Charge transfer with four strictly correlated electrons on 5 sites of a face-centred cubic lattice

A finite lattice model has four electrons, at most two per site. With coordinates in units of 1/√2, the sites are A (2,0,0), B (1,1,0), C (1,0,1), D (0,1,1), E (2,1,1). The Coulomb pair energy 60/r is rounded to w = 60, 42, 35 at squared distances r² = 1, 2, 3. A pair on one site has w = 90. For 0 ≤ x ≤ 1 the mean occupations are ρ = A 0.4, B 1.95 − x, C 1.25, D 0.4, E x. A plan is a mixture of configurations (lists of occupied sites) with these means, and V(x) is the least mean repulsion of any plan.

The pair energies are
   A  B  C  D  E
A 90 60 60 35 60
B    90 60 60 60
C       90 60 60
D          90 42
E             90

Lower bounds. For a potential u on the sites, let c be the least of repulsion minus summed u over the 45 configurations. Averaging over a plan gives V(x) ≥ c + Σ u_i ρ_i(x), a line of slope u_E − u_B. Each u below is optimal at the stated x, and a configuration that attains c is in brackets.
1. At x = 0, u = (0, 55, 30, 0, 0) has c = 390 − 140 = 250 (ABBC) and Σuρ = 144.75 − 55x, so V ≥ 394.75 − 55x.
2. At x = 1, u = (18, 43, 48, 0, 25) has c = 335 − 109 = 226 (ABCD) and Σuρ = 151.05 − 18x, so V ≥ 377.05 − 18x.
3. Lines 1 and 2 cross at x ≈ 0.48, where u = (11, 48, 48, 0, 18) has c = 335 − 107 = 228 (ABCD) and Σuρ = 158 − 30x, so V ≥ 386 − 30x.
4. Lines 2 and 3 cross at x ≈ 0.75, where u = (18, 48, 48, 0, 25) has c = 335 − 114 = 221 (ABCD) and Σuρ = 160.8 − 23x, so V ≥ 381.8 − 23x.

Upper bounds. At both ends, and wherever the highest line changes, a plan attains it:
x = 0: 0.35 ABBC + 0.35 BBCD + 0.25 BBCC + 0.05 ABCD costs 0.35·390 + 0.35·390 + 0.25·420 + 0.05·335 = 394.75.
Lines 1 and 3, x = 8.75/25 = 0.35: 0.4 ABCD + 0.35 BBCE + 0.25 BBCC costs 0.4·335 + 0.35·390 + 0.25·420 = 375.5.
Lines 3 and 4, x = 4.2/7 = 0.6: 0.4 ABCD + 0.35 BBCE + 0.25 BCCE costs 0.4·335 + 0.35·390 + 0.25·390 = 368.
Lines 4 and 2, x = 4.75/5 = 0.95: 0.35 ABCE + 0.35 BCDE + 0.25 BCCE + 0.05 ABCD costs 0.35·360 + 0.35·342 + 0.25·390 + 0.05·335 = 359.95.
x = 1: 0.35 ABCE + 0.35 BCDE + 0.25 BCCE + 0.05 ACDE costs 0.35·360 + 0.35·342 + 0.25·390 + 0.05·317 = 359.05.
Mixing neighbouring plans attains it in between, so V is exact throughout. Its greatest sag below its end-to-end chord is 6.76, and relative to that the largest gap was 47% with 2 lines and 15% with 3.

At a kink two potentials are optimal, so their difference stops a combination of counts n from fluctuating:
x | slope | in every optimal plan
0.35 | −55 → −30 | 25n(B) + 18n(D) + 7n(A) = 50, and also n(AB) = 2
0.6 | −30 → −23 | n(AE) = 1
0.95 | −23 → −18 | n(B) = 1
For any bias b between −55 and −30, V(x) − bx is least at x = 0.35.